16 spin-polarized electrons on Haldane's sphere at 2l = 35 with Coulomb repulsion in the n = 1 level

N = 16 spin-polarized electrons share the 36 orbitals of one Landau level on a sphere, a finite shell with l = 35/2. That is one flux quantum below the value 2l = (5/2) N − 4 of Jain's ν = 2/5 state. With n_m the number of pairs of angular momentum 2l − m (m odd), and Haldane's pseudopotentials V_m as coefficients,
H = 0.4482 n₁ + 0.3474 n₃ + 0.2595 n₅ + 0.2196 n₇ + 0.1955 n₉ + 0.1791 n₁₁ + 0.1671 n₁₃ + 0.1581 n₁₅ + 0.151 n₁₇ + 0.1455 n₁₉ + 0.141 n₂₁ + 0.1374 n₂₃ + 0.1346 n₂₅ + 0.1324 n₂₇ + 0.1307 n₂₉ + 0.1295 n₃₁ + 0.1288 n₃₃ + 0.1285 n₃₅.
These are the rounded values for 1/r (in units of e²/εℓ) in the n = 1 Landau level, with r the chord in magnetic lengths ℓ and radius √(33/2). There is no neutralizing background. Bound the ground-state energy E.

Bounds are rounded outwards (lower ones down, upper ones up), and the certificate's constant down. Gaps come from the printed numbers, and the shares of the excess are rounded to sum to 100%.

The 18 numbers n_m ≥ 0 sum to 120. Spread evenly over the pair states they give 26.975, the mean energy of all 7.3×10⁹ states. The occupations 110000000011111111100000000001111100 of the L_z orbitals give E ≤ 25.787. An unrestricted determinant (0.5 s) gives E ≤ 25.720. Gaps to the best upper bound are given as shares of the 1.255 gained below that mean.

Minimizing ⟨H⟩ over mean n_m, under conditions that every state obeys, bounds E from below. The rank-k density multipole has the square G_k = 16 + 2 Σ R_k(m) n_m ≥ 0, where the 6j symbol in R_k(m) = 36(−1)^m{35/2 35/2 35−m; 35/2 35/2 k} makes it a polynomial in x = (35 − m)(36 − m)/647.5 − 1: R₁ = x, R₂ = (3885 x² + 6 x − 1295)/2584.
With G₁ alone, the minimum 21.575 has n₉ = 260/51 and n₁₁ ≈ 114.90, where R₁ ≈ 0.084, −0.073 and G₁ = 0. Dually, with rounded multipliers, every V_m ≥ 0.1867 + 0.1041 R₁, and Σ R_k n_m ≥ −8, so E ≥ 120·0.1867 − 8·0.1041 ≥ 21.571.
With G₁ and G₂ alone, the minimum 23.443 has n₇ ≈ 81.04, n₉ ≈ 9.57 and n₃₅ ≈ 29.39, where R₂ ≈ −0.404, −0.490, 1.000 and G₁ = G₂ = 0. Dually, again with rounded multipliers, every V_m ≥ 0.2062 + 0.1202 R₁ + 0.0425 R₂, so E ≥ 120·0.2062 − 8·0.1627 ≥ 23.442.
With G₁, …, G₃ alone, the minimum 24.704 has n₁ ≈ 1.35, n₅ ≈ 60.86, n₁₉ ≈ 35.14 and n₂₁ ≈ 22.65, where R₃ ≈ 0.225, −0.450, 0.385, 0.246 and G₁ = G₂ = G₃ = 0.
With G₁, …, G₄ alone, the minimum 25.071 has n₁ ≈ 5.89, n₅ ≈ 49.04, n₁₅ ≈ 17.89, n₁₇ ≈ 36.24 and n₃₅ ≈ 10.95, where R₄ ≈ −0.082, −0.194, −0.015, −0.240, 1.000 and G₁ = G₂ = G₃ = G₄ = 0.
Each row gives the bound, and the multipole that its minimum violates most, both from unrounded n_m.
conditions | E ≥ | gap | worst multipole | time
G_k, k ≤ 1 | 21.575 | 330% | G₂ = −102 | <1 ms
G_k, k ≤ 2 | 23.443 | 181% | G₃ = −101 | <1 ms
G_k, k ≤ 3 | 24.704 | 81% | G₄ = −55 | 1 ms
G_k, k ≤ 4 | 25.071 | 52% | G₁₇ = −43 | 2 ms
G_k, k ≤ 5 | 25.094 | 50% | G₈ = −25 | 2 ms
G_k, k ≤ 6 | 25.094 | 50% | G₈ = −25 | 2 ms
G_k, k ≤ 8 | 25.095 | 50% | G₁₇ = −49 | 3 ms
G_k, k ≤ 10 | 25.130 | 47% | G₁₇ = −27 | 4 ms
G_k, k ≤ 12 | 25.131 | 47% | G₁₇ = −28 | 6 ms
G_k, k ≤ 16 | 25.132 | 47% | G₁₇ = −32 | 9 ms
G_k, k ≤ 20 | 25.154 | 45% | G₂₂ = −0.76 | 20 ms
G_k, k ≤ 28 | 25.154 | 45% | all ≥ 0 | 50 ms
Onsager's choice, subtracting the potential's own multipole expansion, gives 23.549 (gap 173%).

A rounded certificate for the full linear program subtracts
0.08846 G₁ + 0.05393 G₂ + 0.02468 G₃ + 0.00675 G₄ + 0.00161 G₇ + 0.00214 G₈ + 0.00132 G₉ + 0.00032 G₁₀ + 0.00032 G₁₅ + 0.00127 G₁₆ + 0.00187 G₁₇ + 0.00166 G₁₈ + 0.00074 G₁₉ + 0.00003 G₂₂
from H, leaving the constant −2.961600 and pair energies ≥ 0.234281. So E ≥ 120·0.234281 − 2.961600 ≥ 25.152. The best trial state's excess of 0.568 over that sits, by unrounded values, in G₂ (22%), n₃ (18%), G₃ (18%), G₁ (13%), G₄ (10%) and G₈ (4%), with the other 15% in smaller terms. The unrounded certificate, which isn't printed, proves the stronger 25.154.

For cubic O, O†O + OO† has no three-body part, so it constrains the n_m too. Its positivity for O = a†a†a† (T1: 48 blocks up to 6×6, 70 ms) gives 25.270 (gap 36%). Adding O = a†a†a (T2: 52 blocks up to 18×18, 0.3 s) gives 25.406 (gap 25%). In all, 25.406 ≤ E ≤ 25.720, with the lower bound from the run with T2, whose own certificate isn't printed.

The mean n_m for m ≤ 19 at each optimum, and the structure factor from all the unrounded n_m (uncertified):
m | x | spread evenly | linear program | + T1, T2 | best trial
1 | 0.84 | 13.14 | 8.25 | 8.40 | 9.09
3 | 0.63 | 12.38 | 0 | 6.35 | 9.73
5 | 0.44 | 11.62 | 34.37 | 19.69 | 13.79
7 | 0.25 | 10.86 | 8.30 | 14.37 | 14.19
9 | 0.08 | 10.10 | 9.72 | 10.85 | 12.07
11 | −0.07 | 9.33 | 5.80 | 7.95 | 8.89
13 | −0.22 | 8.57 | 0.77 | 6.10 | 6.92
15 | −0.35 | 7.81 | 10.37 | 5.96 | 6.28
17 | −0.47 | 7.05 | 7.12 | 6.87 | 6.50
19 | −0.58 | 6.29 | 15.66 | 7.45 | 6.86
G_k/16 for k = 1, …, 12, linear program: 0, 0, 0, 0, 1.76, 2.49, 0, 0, 0, 0, 1.12, 2.18.
+ T1, T2: 0.00, 0.04, 0.11, 0.32, 1.89, 0.93, 0.53, 0.40, 0.41, 0.65, 0.92, 1.07.
Best trial: 0.05, 0.15, 0.25, 0.52, 1.49, 0.59, 0.58, 0.64, 0.70, 0.70, 0.73, 0.73.

Adding ⟨H⟩ ≤ 25.72 and extremizing each quantity proves that every ground state has 2.79 ≤ ⟨n₁⟩ ≤ 13.03, 3.36 ≤ ⟨n₃⟩ ≤ 23.39, 0.92 ≤ ⟨G₅⟩ ≤ 37.04 and G₁ ≤ 3.55. As L(L + 1) = 323.75 G₁, its angular momentum is L ≤ 33, out of a possible 160.